Bounds on the magnetization curve of the spin-1 Heisenberg antiferromagnet on a modulated face-centred cubic lattice, J = (1/2, 1, 1/4)

Spins 1 sit on an infinite face-centred cubic lattice with a periodic pattern of couplings. Its 3D cell has four sites (A1 to A4), and A2(0,1,0) is A2 shifted by (0,1,0) cells. Each cell's 24 bonds form three symmetry classes:
class 1, J₁ = 1/2: A1–A2(0,1,0), A1–A3(0,1,0), A1–A4, A2–A3, A2–A4(0,−1,0), A3–A4(0,−1,0) (making tetrahedra)
class 2, J₂ = 1: A1–A2(0,0,−1), A1–A3(1,0,0), A1–A4(1,0,−1), A2–A3(1,0,1), A2–A4(1,0,0), A3–A4(0,0,−1) (making tetrahedra)
class 3, J₃ = 1/4: A1–A2, A1–A2(0,1,−1), A1–A3, A1–A3(1,1,0), A1–A4(1,0,0), A1–A4(0,0,−1), A2–A3(1,0,0), A2–A3(0,0,1), A2–A4, A2–A4(1,−1,0), A3–A4, A3–A4(0,−1,−1) (making a connected net)
H = Σ J Sᵢ·Sⱼ − h Σ Sᶻᵢ counts each bond once, with ħ = 1. Bound the ground-state energy per site e at every h ≥ 0, and the field h* at which all spins become polarized.

Decimal bounds and ranges are rounded outwards (lower ends down, upper ends up). Gaps come from the rounded bounds.

Let c₁, c₂, c₃ be the mean of ⟨S·S⟩ over each class, and m that of ⟨Sᶻ⟩. Then e = (3/4)c₁ + (3/2)c₂ + (3/4)c₃ − hm. A piece with total spin T has Tᶻ ≤ T, so any rising line under its levels, plotted against T, is an operator inequality in Tᶻ. Averaged over the piece's symmetry copies, it holds for these means in any state. S₁, S₂, … are a piece's spins as listed, and a sum of spins shares its letter with its quantum number.

The bond A1–A2(0,1,0) has levels −2, −1, 1 at T = 0, 1, 2, so c₁ ≥ max[−2, 2m − 2, 4m − 3].
The bond A1–A2(0,0,−1) likewise gives c₂ ≥ max[−2, 2m − 2, 4m − 3].
The bond A1–A2 likewise gives c₃ ≥ max[−2, 2m − 2, 4m − 3].
(a) On the tetrahedron {A1, A2(0,0,−1), A3(1,0,0), A4(1,0,−1)}, T = S₁+S₂+S₃+S₄ gives S₁·S₂ + S₁·S₃ + S₁·S₄ + S₂·S₃ + S₂·S₄ + S₃·S₄ = (1/2)T(T+1) − 4. Its lowest level for each T is −4, −3, −1, 2, 6 at T = 0, 1, 2, 3, 4, and Tᶻ averages to 4m. So
  6c₂ ≥ max[−4, 4m − 4, 8m − 5, 12m − 7, 16m − 10].
(b) The tetrahedron {A1, A2, A3, A4} has the levels of (a), and Tᶻ averages to 4m. So
  2c₁ + 4c₃ ≥ max[−4, 4m − 4, 8m − 5, 12m − 7, 16m − 10].
(c) The tetrahedron {A1, A4, A2(0,1,0), A3(0,1,0)} has the levels of (a), and Tᶻ averages to 4m. So
  6c₁ ≥ max[−4, 4m − 4, 8m − 5, 12m − 7, 16m − 10].

Minimizing e under these, with c₁ ≤ 1, c₂ ≤ 1, c₃ ≤ 1 and |m| ≤ 1, gives a broken line:
h | optimal c₁, c₂, c₃ | optimal m | e ≥
0 to 2 | −2/3, −2/3, −2/3 | 0 | −2
2 to 4 | −1/2, −1/2, −1/2 | 1/4 | −3/2 − (1/4)h
4 to 6 | −1/6, −1/6, −1/6 | 1/2 | −1/2 − (1/2)h
6 to 8 | 1/3, 1/3, 1/3 | 3/4 | 1 − (3/4)h
above 8 | 1, 1, 1 | 1 | 3 − h
As e is concave in h, and its slope is at least −1, only the corners need proof, each by a positive combination of the inequalities:
  h = 0: e = (3/2)c₂ + (3/8)(c₁ + 2c₃) + (3/8)c₁ ≥ −1 − 3/4 − 1/4 = −2
  h = 2: e = (1/2)(3c₂ − 2m) + (3/8)(c₁ + 2c₃ − 2m) + (1/8)(3c₁ − 2m) ≥ −1 − 3/4 − 1/4 = −2
  h = 4: e = (1/2)(3c₂ − 4m) + (3/8)(c₁ + 2c₃ − 4m) + (1/8)(3c₁ − 4m) ≥ −5/4 − 15/16 − 5/16 = −5/2
  h = 6: e = (3/2)(c₂ − 2m) + (3/8)(c₁ + 2c₃ − 6m) + (3/8)(c₁ − 2m) ≥ −7/4 − 21/16 − 7/16 = −7/2
  h = 8: e = (1/2)(3c₂ − 8m) + (3/8)(c₁ + 2c₃ − 8m) + (1/8)(3c₁ − 8m) ≥ −5/2 − 15/8 − 5/8 = −5

Trial states give upper bounds. In the cone state the spins have azimuth 0° at A1, 0° at A2, 180° at A3, 180° at A4 in every cell, and one polar angle θ. So e ≤ −sin²θ + 3 cos²θ − h cos θ, which is least at cos θ = (1/8)h, up to 1.
State 1 has A1 and A2 down and the rest up: c₁ = −1/3, c₂ = −1/3, c₃ = −1/3 and m = 0, so e ≤ −1.
State 2 has A1 down and the rest up: c₁ = 0, c₂ = 0, c₃ = 0 and m = 1/2, so e ≤ −(1/2)h.
State 3 has all spins up: c₁ = 1, c₂ = 1, c₃ = 1 and m = 1, so e ≤ 3 − h.

The pieces are added one at a time below. Gaps are relative to 1.000, the size of the trial energy at h = 0. The last column is what the inequalities allow once e is at most the trial energy, before that is rounded.
h | e ≥ from bonds | with (a) | with (b) | with (c) | e ≤ | gap | m over its saturated value
0 | −6.000 | −4.000 | −2.500 | −2.000 | −1.000 (state 1) | 100% | ≤ 0.38
2 | −6.000 | −4.000 | −2.500 | −2.000 | −1.250 (cone) | 75% | ≤ 0.57
4 | −6.000 | −4.000 | −2.875 | −2.500 | −2.000 (state 2) | 50% | ≤ 0.75
6 | −6.000 | −4.750 | −3.813 | −3.500 | −3.250 (cone) | 25% | 0.37 to 0.88

Above h = 8 the lower bound equals the polarized state's energy, so h* ≤ 8. The cone is lower than that state up to h = 8. So h* = 8 exactly.